The spin of four strongly repelling electrons on the complete graph on 5 sites

The five sites have one orbital each, and the 10 bonds are 1–2–3–4–5, 1–3, 1–4, 1–5, 2–4, 2–5 and 3–5. The Hamiltonian is H = −t Σ hᵢⱼ + U Σ nᵢ↑nᵢ↓, where hᵢⱼ = Σσ (c†ᵢσ cⱼσ + h.c.) hops along a bond. Here t = −1, so energies are in units of |t|.

This finite Hubbard model holds four electrons, and E(S) is its lowest energy with total spin S. Which spin does the ground state have at large U, and from which U on can that be proved?

Each U that suffices for the proof is rounded up (after a tiny safety margin that can shift even round values).

The one-electron levels are −1 (four times) and 4. The fully polarized state fills the lowest four, for an energy of −4.0000 at any U. There is one hole, and the product of the matrix elements −t is positive around every loop, so Nagaoka's theorem puts that state among the lowest at U = ∞. Let T be the hopping, P project on states with no doubly occupied site, and Q = 1 − P. At U = ∞ only PTP is left.

S | multiplets in P | in Q | lowest of T | lowest of PTP
0 | 10 | 40 | −4.0000 | −2.0000
1 | 15 | 30 | −4.0000 | −3.0000
2 | 5 | 0 | −4.0000 | −4.0000

The quintet wins at U = ∞, and since that state feels no repulsion, its energy E* ≈ −4.0000 is an upper bound at every U. For another spin, let γ be the height of PTP above E*, and κ the depth of T below E*, so that Q(H − E*)Q ≥ U − κ. With B = QTP, the Schur complement shows that this spin lies above E* once U > κ + ‖B(PTP − E*)⁻¹B†‖, and more crudely once U > κ + ‖B‖²/γ. For S = 1 the crude value is about 0.0000 + 14.00/1.0000. Keeping all of QHQ gives the exact U at which the spin passes E*. Each value is rounded up and verified (0.04 s in all), and covers every larger U.

S | κ | γ | ‖B‖² | U that suffices: crude | with the resolvent | with all of QHQ
0 | 0.0000 | 2.0000 | 18.00 | 9.01 | 3.01 | 0.01
1 | 0.0000 | 1.0000 | 14.00 | 14.1 | 4.01 | 0.01

So the ground state is a quintet for every U ≥ 0.01. The four electrons all fit in the lowest, degenerate level, so κ = 0 and reversing a spin can gain no hopping energy. Each other spin starts at or above E* and is concave in U, so it lies above E* for every U > 0. This is flat-band ferromagnetism. Uncertified values of E(S) − E*, for the spins that depend on U, are:

U | S = 0 | S = 1
0.5 | 0.188 | 0.092
1 | 0.354 | 0.172
2 | 0.628 | 0.298
5 | 1.127 | 0.528
10 | 1.479 | 0.699

Other electron numbers N < 5 go the same way. Near ties at U = ∞ are left undecided.

N | E*
2 | −2.000 (S = 0 or 1, within 0.01)
3 | −3.000 (S = 1/2 or 3/2, within 0.01)